Barta bounds for the 7gφ level of BBe⁸⁺ at R = 5

An electron in ℝ³ has H = −½Δ − 5/r_A − 4/r_B in atomic units, with A and B fixed 5 apart. With ξ = (r_A+r_B)/5 and η = (r_B−r_A)/5, 7gφ is ρ³e^(3iφ)f(ξ)g(η), in cylindrical ρ and φ, where f has 2 nodes and g has one node. We enclose its energy E without any integral.

Bounds are rounded outwards (lower ones down, upper ones up). Gaps come from the printed bounds.

For E = −(2/25)p², 2r_Ar_B(H−E) acts on fg as the sum of
X = −(ξ²−1)∂² − 8ξ∂ + p²(ξ²−1) − 45ξ and Y = −(1−η²)∂² + 8η∂ + p²(1−η²) − 5η.
X's third eigenvalue α and Y's second β grow with p and cancel at 7gφ, so α + β ≥ 0 at some p proves E ≥ −(2/25)p². Barta's inequality, applied between the nodes, keeps them within the ranges of Xf/f and Yg/g for trial functions with the right numbers of nodes. These ratios have poles unless Xf and Yg vanish at the nodes.

From below, take p = 2.997, t = (ξ−1)/(ξ+1) in [0,1), and f = (ξ+1)^(3.508) e^(−2.997ξ)h(t). Then Xf/f has the term (5.994×7.508 − 45)ξ ≥ 0.002952, and the rest is −35.0590 − 22.8301t − [t(1−t)²h″ + (4 − 6.972t − 9.016t²)h′]/h. Put h = (t−0.28)(t−0.479)exp(∫v dt) with v ≈ 0.4278 − 0.0783t, which makes Xf vanish at 0.28 and 0.479. That makes the rest
−14.1337 − 0.7100t + 1.3685t² − 0.6377t³ + 0.0793t⁴ − 0.0061t⁵,
whose turning and end values are −14.1337 at t = 0, −14.2410 at 0.33 and −14.0398 at 1. Adding the ξ term's 0.002952, α ≥ −14.239.
Put g = (η−0.163)exp(∫v dη) with v = ℓ + (η−0.163)(0.839), where ℓ ≈ 0.6698 has the least degree that makes Yg vanish at 0.163. Then Yg/g = 8.9820 − 5η − 8.9820η² − (1−η²)(1.1231 + 0.8944η + 0.7039η²) + 8η(0.5330 + 0.839η) − (−6.5404 − 1.3396η − 1.678η²), the last bracket coming from differentiating the factor (η−0.163). That is
14.3992 − 0.2905η − 0.1728η² + 0.8944η³ + 0.7039η⁴,
whose turning and end values are 14.3265 at η = −1, 14.3253 at −0.97, 14.4526 at −0.32, 14.3250 at 0.33 and 15.5343 at 1. So β ≥ 14.325, α + β ≥ 0.086, and E ≥ −(2/25)(2.997)² ≥ −0.7186. Here and below, coefficients are shown rounded, but each step and value uses the exact ones.

From above, take p = 2.98, and f = (ξ+1)^(3.55) e^(−2.98ξ)h(t). Then Xf/f has the term (5.96×7.55 − 45)ξ ≤ −0.002, and the rest is −35.358 − 23.2525t − [t(1−t)²h″ + (4 − 6.82t − 9.1t²)h′]/h. Put h = (t−0.283)(t−0.482)exp(∫v dt) with v ≈ 0.4493 − 0.1174t, which makes Xf vanish at 0.283 and 0.482. That makes the rest
−14.7220 − 0.5130t + 1.0052t² − 0.9079t³ + 0.1331t⁴ − 0.0138t⁵,
which runs from −14.7220 at t = 0 to −15.0185 at 1. Adding the ξ term's −0.002, α ≤ −14.723.
Put g = (η−0.15)exp(∫v dη) with v = ℓ + (η−0.15)(0.77), where ℓ ≈ 0.6138 has the least degree that makes Yg vanish at 0.15. Then Yg/g = 8.8804 − 5η − 8.8804η² − (1−η²)(1.0183 + 0.7674η + 0.5929η²) + 8η(0.4983 + 0.77η) − (−6.6441 − 1.2276η − 1.54η²)
= 14.5062 − 0.5533η − 0.7550η² + 0.7674η³ + 0.5929η⁴,
whose turning and end values are 14.1300 at η = −1, 14.5888 at −0.28, 14.1433 at 0.63 and 14.5583 at 1. So β ≤ 14.589, α + β ≤ −0.134, and E ≤ −(2/25)(2.98)² ≤ −0.7104.

At p = 2.997, α's floor −14.239 becomes −17.48 with the node 0.28 at 0.27, −49.36 with the node 0.28 at 0.29, −66.56 with the node 0.479 at 0.469 and −18.20 with the node 0.479 at 0.489. At p = 2.997, β's floor 14.325 becomes 13.39 with the node 0.163 at 0.113, 12.59 with the node 0.163 at 0.213 and 6.52 without the coefficient 0.839. Without (ξ+1)^(3.508), Xf/f would fall like −21.024ξ and give no bound.

Tuning p, the nodes and the polynomials in the two exponents, of the listed degrees in t and η, gives these bounds on E. It starts from a fit to the finite-difference results below. The slack is how far the floors lie under α and β at the true p.
degrees | lower | upper | gap/(−E) | slack under α, β | time
2, 1 | −0.807 | −0.688 | 17% | 0.01, 6 | 90 ms
2, 2 | −0.7173 | −0.7130 | 0.60% | 0.01, 0.1 | 60 ms
3, 3 | −0.7158 | −0.7143 | 0.21% | 0.0002, 0.02 | 80 ms
3, 4 | −0.71555 | −0.71541 | 0.020% | 0.0002, 0.006 | 80 ms
4, 5 | −0.715489 | −0.715470 | 0.0027% | 3×10⁻⁵, 0.001 | 90 ms
5, 7 | −0.71547584 | −0.71547550 | 4.8×10⁻⁵% | <10⁻⁶, 7×10⁻⁶ | 0.1 s

Finite differences, uncertified, give E ≈ −0.715476 and α = −β ≈ −14.44, with f vanishing at t ≈ 0.281 and 0.480 and g vanishing at η ≈ 0.160.